²⁴Na in the d5/2–s1/2–d3/2 shell model with pairing and quadrupole forces, spin 0

²⁴Na is modelled as three protons and five neutrons outside an inert ¹⁶O core, in the finite basis of the orbits 0d5/2, 1s1/2 and 0d3/2 at ε = 0, 0.9 and 5.1 MeV. They interact only through isovector pairing of time-reversed states, with G = 0.8 MeV (so that a J = 0 pair in one orbit gains (j + ½)G), and the force −0.4 MeV·(r₁r₂/b²)² P₂(cos θ₁₂) between distinct nucleons, for oscillator orbitals of length b. Bound E, the lowest of the 836 levels with spin I = 0.

Bounds are rounded outwards (lower ones down, upper ones up). Gaps come from the printed numbers, and each set of other percentages is rounded to sum to 100%, counting any unlisted rest.

Diagonal elements of the interaction V, in MeV:
d5/2–d5/2, J = 0…5: −3.52, −0.74, −0.11, 0.46, 0.56, −0.40
d5/2–s1/2, J = 2, 3: 0.16, −0.80 (T = 0) and −0.16, 0.80 (T = 1)
d5/2–d3/2, J = 1…4: −0.87, 0.30, 0.43, −0.40 (T = 0) and −0.70, −0.08, 0.80, −0.16 (T = 1)
s1/2–s1/2, J = 0, 1: −0.80, 0
s1/2–d3/2, J = 1, 2: −0.80, −0.16 (T = 0) and 0.80, 0.16 (T = 1)
d3/2–d3/2, J = 0…3: −2.58, −0.20, 0.59, −0.20
Between J = 0 pairs in d5/2, s1/2, d3/2, V ≈ [−3.52, −2.77, −2.30; −2.77, −0.80, −2.26; −2.30, −2.26, −2.58].

Average over all determinants of protons (d5/2)³, neutrons (d5/2)⁵. Pair counts times means of the unrounded V, isospin 0 then 1, are 8.75·(−0.160) + 19.25·0.064 for d5/2–d5/2. With Σε = 0, this centroid, taken without regard to spin, is −0.17.

H is the sum over 28 pairs of V + (ε₁ + ε₂)/7, whose lowest eigenvalues, with their (J, T), are at least −6.903 (0, 1), −2.204 (1, 0), −1.680 (3, 0) and −1.470 (2, 1). So E ≥ 28·(−6.903) ≥ −193.29. By Yang's bound one pair state holds at most 8·18/(2·24) = 3 pairs, so filling the multiplets gives E ≥ 9·(−6.903) + 9·(−2.204) + 10·(−1.680) ≥ −98.77.

Minimizing ⟨H⟩ over two-body density matrices that obey necessary conditions gives a lower bound. Coupled to good angular momentum, the matrix has 63 entries, with ⟨I²⟩ = 0 and ⟨T²⟩ ≥ 2. D, Q and G require ⟨O†O⟩ ≥ 0 for O = aa, a†a† and a†a, and T1 and T2 require ⟨O†O + OO†⟩ ≥ 0 for a†a†a† and a†a†a, in blocks labelled by the rank and isospin of O. Where a row's optimum clearly violates a block not yet imposed, one is named. The last row gives up isospin averaging, to fix exactly Z = 3 valence protons.
conditions | blocks, largest size | E ≥ | gap | violated eigenvalue | time
D | 10, 5 | −127.70 | 862% | G(1, 0): −3.3 | 20 ms
DQ | 20, 5 | −127.20 | 858% | G(1, 0): −3.0 | 40 ms
DG | 22, 8 | −29.71 | 123% | T2(5/2, 1/2): −0.16 | 60 ms
DQG | 32, 8 | −29.71 | 123% | T2(5/2, 1/2): −0.16 | 80 ms
+T1 | 45, 22 | −27.91 | 109% | T2(5/2, 1/2): −0.13 | 0.2 s
+T2 | 60, 66 | −20.59 | 54% | – | 0.8 s
+sharp Z | 64, 130 | −20.12 | 50% | – | 14 s
From above, diagonalization (20,564 states, 2 s) gives −13.43. So −20.12 ≤ E ≤ −13.43 MeV, with the lower bound from the +sharp Z row, whose own certificate isn't printed. Gaps to that upper bound are shares of 13.26 MeV, the trial state's gain below the centroid.

In the trial state, the DQG certificate's squares make up its gap of 16.28 MeV (G 42%, D 32%, T² 26%). Of its 12 G blocks, these matter most. Listed, from unrounded values, are the lowest eigenvalue at the DQ optimum, the MeV lost if the block is dropped, its squares' value in the trial state, and the main transitions in its leading square (where that is well determined).
block | eigenvalue | loss | value | transitions
(1, 0) | −3.00 | 5.1 | 0.34 | –
(3, 0) | −1.40 | 4.9 | 0.68 | 32% d5/2→d5/2, 23% s1/2→d5/2, 23% d5/2→s1/2
(1, 1) | −1.04 | 2.5 | 2.58 | 48% d3/2→d5/2, 22% s1/2→s1/2, 15% d5/2→d5/2
(2, 0) | −1.99 | 1.7 | 0.88 | 75% d3/2→d5/2, 10% d5/2→d3/2, 6% s1/2→d3/2
(5, 0) | −0.60 | 1.3 | 0.31 | 100% d5/2→d5/2
(3, 1) | −0.30 | 0.56 | 1.63 | 33% s1/2→d5/2, 33% d5/2→s1/2, 17% d3/2→d5/2
(4, 0) | −0.94 | 0.32 | 0.21 | 78% d3/2→d5/2, 21% d5/2→d3/2
(2, 1) | −0.43 | 0.015 | 0.22 | 59% d3/2→s1/2, 19% s1/2→d5/2, 9% d3/2→d5/2

The orbits' occupations (uncertified), and the number of pairs in the fullest J = 0 isotriplet:
optimum | d5/2 | s1/2 | d3/2 | pairs
DQ | 4.20 | 2.00 | 1.80 | 19.00
DQG | 5.06 | 1.62 | 1.32 | 3.40
+T1 | 4.88 | 1.41 | 1.71 | 3.46
+T2 | 5.70 | 1.33 | 0.96 | 2.66
diagonalization | 5.45 | 1.56 | 0.99 | 2.56

The lowest level of each of these spins, with the same H, has these two lower bounds and upper bound:
I | DQG | +T2, proton number fixed exactly | E ≤
0 | −29.71 | −20.12 | −13.43
1 | −29.52 | −19.81 | −12.53
2 | −29.13 | −19.17 | −12.43
3 | −28.50 | −18.17 | −11.66
4 | −27.62 | −16.79 | −11.67
5 | −26.31 | −14.98 | −9.85
6 | −24.43 | −12.71 | −6.50
These figures can't order I = 1, 2, 3, 4 or 5 against I = 0. Above the I = 0 level, I = 6 lies at 0.72 to 13.62 MeV.